Contact forces on a line: energy bounds for AAABBB with masses 1 : 2

Particles on a continuous line, at zero total momentum, have H = Σpᵢ²/2mᵢ − Σgᵢⱼ δ(xᵢ − xⱼ), with ħ = 1, masses m_A = 1 and m_B = 2, and couplings g_AA = 3, g_AB = 4 and g_BB = 0. Like particles are bosons. Bound the bottom E of the spectrum of AAABBB, and test its stability.

Bounds given as decimals are rounded outwards (lower ones down, upper ones up), and decimal values of ε down. Percentages come from the printed numbers.

Pairs. If the kinetic energy is shared out as Σaᵢⱼpᵢⱼ², with pᵢⱼ conjugate to xᵢ − xⱼ, each attractive pair contributes at least −g²/4a. With μ the reduced mass, the naive a = 1/(10μ) drops the pairs' overall motion, and Hall and Post's a = (mᵢ + mⱼ)/(2μΣm) does not. Their optimized version also mixes spectators' momenta into each pᵢⱼ (particles are numbered alphabetically). Percentages are gaps to the best upper bound, relative to its size.
The attractive pairs AA and AB get a = (1/5, 3/20) and E ≥ 3 × (−45/4) + 9 × (−80/3) = −1095/4 (154%), or a = (2/9, 1/4) and E ≥ 3 × (−81/8) + 9 × (−16) = −1395/8 (62%). With p₁₂ = (p₁ − p₂)/2 and p₁₄ = (p₁ − p₄)/2 − (13/222)(p₂ + p₃) + (1/222)(p₅ + p₆), the shares can be a = (0.2581, 0.3273), rounded down, and E ≥ −136.2 (26%).

Orderings. Cut space into the orderings of the particles, and split each contact's g into shares y and y′ for the two orderings that meet there. In one ordering, give the particles numbers u that step up by y from left to right. Completing the squares |∂ᵢΨ + 2mᵢuᵢΨ|², with Σmu shifted to 0, absorbs those shares and leaves the energy ε = −2[Σmu² − (Σmu)²/Σm], so E ≥ min ε. One choice is y = g/2. Another is Barta's, 2mᵢuᵢ = −∂ᵢ ln ψ for ψ = exp(−Σκᵢⱼ|xᵢ − xⱼ|) with κ = μg, and then ε is ψ's local energy. Mirror images are counted together.
Here κ = 3/2 (AA), 8/3 (AB) and 0 (BB).
ordering | ε for y = g/2 | 2mu from ψ | its ε
AAABBB | −58 | −11, −8, −5, 8, 8, 8 | −153
AABABB | −1204/9 | −11, −8, 8/3, 1/3, 8, 8 | −379/3
AABBAB | −100 | −11, −8, 8/3, 8/3, 17/3, 8 | −1153/9
AABBBA | −340/9 | −11, −8, 8/3, 8/3, 8/3, 11 | −475/3
ABAABB | −138 | −11, −8/3, −8/3, 1/3, 8, 8 | −881/9
ABABAB | −208 | −11, −8/3, −8/3, 8/3, 17/3, 8 | −299/3
ABABBA | −976/9 | −11, −8/3, −8/3, 8/3, 8/3, 11 | −1169/9
ABBAAB | −1033/9 | −11, −8/3, −8/3, 8/3, 17/3, 8 | −299/3
BAAABB | −1306/9 | −8, −17/3, −8/3, 1/3, 8, 8 | −203/3
BAABAB | −1945/9 | −8, −17/3, −8/3, 8/3, 17/3, 8 | −625/9
Halving is limited by BAABAB, where u = (0, 2, 7/2, 11/2, 15/2, 19/2) and E ≥ −2[627/2 − 43²/9] = −1945/9 (100%). Barta's choice is limited by AABBBA, and gives E ≥ −475/3 (47%).

Best shares. Maximizing min ε, with y + y′ ≥ g at each contact, is a convex problem, whose solution is rounded here. The last column compares its multipliers with the orderings' probabilities in the best one-term trial state, each rounded so that they add up to 1.
ordering | y | ε | probability
AAABBB | 1.5, 1.5, 3.52, 0, 0 | −109.9 | 0.084 / 0.068
AABABB | 1.5, 3.39, 0.48, 1.71, 0 | −109.5 | 0.096 / 0.084
AABBAB | 1.5, 3.6, 0, 2.29, 0.05 | −109.7 | 0.106 / 0.101
AABBBA | 1.5, 3.78, 0, 0, 3.95 | −109.8 | 0.119 / 0.101
ABAABB | 3.37, 0.61, 1.5, 1.94, 0 | −109.9 | 0.096 / 0.095
ABABAB | 3.51, 0.4, 1.72, 2.06, 0.17 | −110.0 | 0.108 / 0.114
ABABBA | 3.64, 0.22, 2, 0, 3.83 | −109.8 | 0.126 / 0.114
ABBAAB | 3.7, 0, 2.28, 1.5, 0.36 | −109.8 | 0.105 / 0.114
BAAABB | 0.63, 1.5, 1.5, 2.14, 0 | −109.6 | 0.074 / 0.095
BAABAB | 0.49, 1.5, 2, 1.86, 0.3 | −110.0 | 0.086 / 0.114
So E ≥ −110.0, and with six decimals in y, E ≥ −109.8 (1.9%, 0.1 s).

Upper bounds. The state exp(−Σ c × gap between neighbours) is continuous if each rate c depends only on the two groups that the gap separates, and an ordering then has weight Π1/c, as does its mirror image.
Barta's ψ has c = 11 (A|AABBB), 8 (B|AAABB), 19 (AA|ABBB), 41/3 (AB|AABB), 16 (BB|AAAB), 24 (AAA|BBB) and 49/3 (AAB|ABB), and the weighted mean of its ε gives E ≤ −103.3. Rates (10, 10, 17, 15, 18, 22, 18) give −107.1, and a sum of six such terms gives −107.8 (4.7 s).

Result. The same method bounds the fragments, whose energies are the break-up thresholds. For the whole cluster, −109.8 ≤ E ≤ −107.8. The thresholds obey E(AAABB) ≥ −71.0, E(AABBB) ≥ −56.3, E(AABB) + E(AB) ≥ −40.6 and E(AAAB) + E(BB) ≥ −36.8, and the rest are no lower than the last, so AAABBB is stable by at least 36.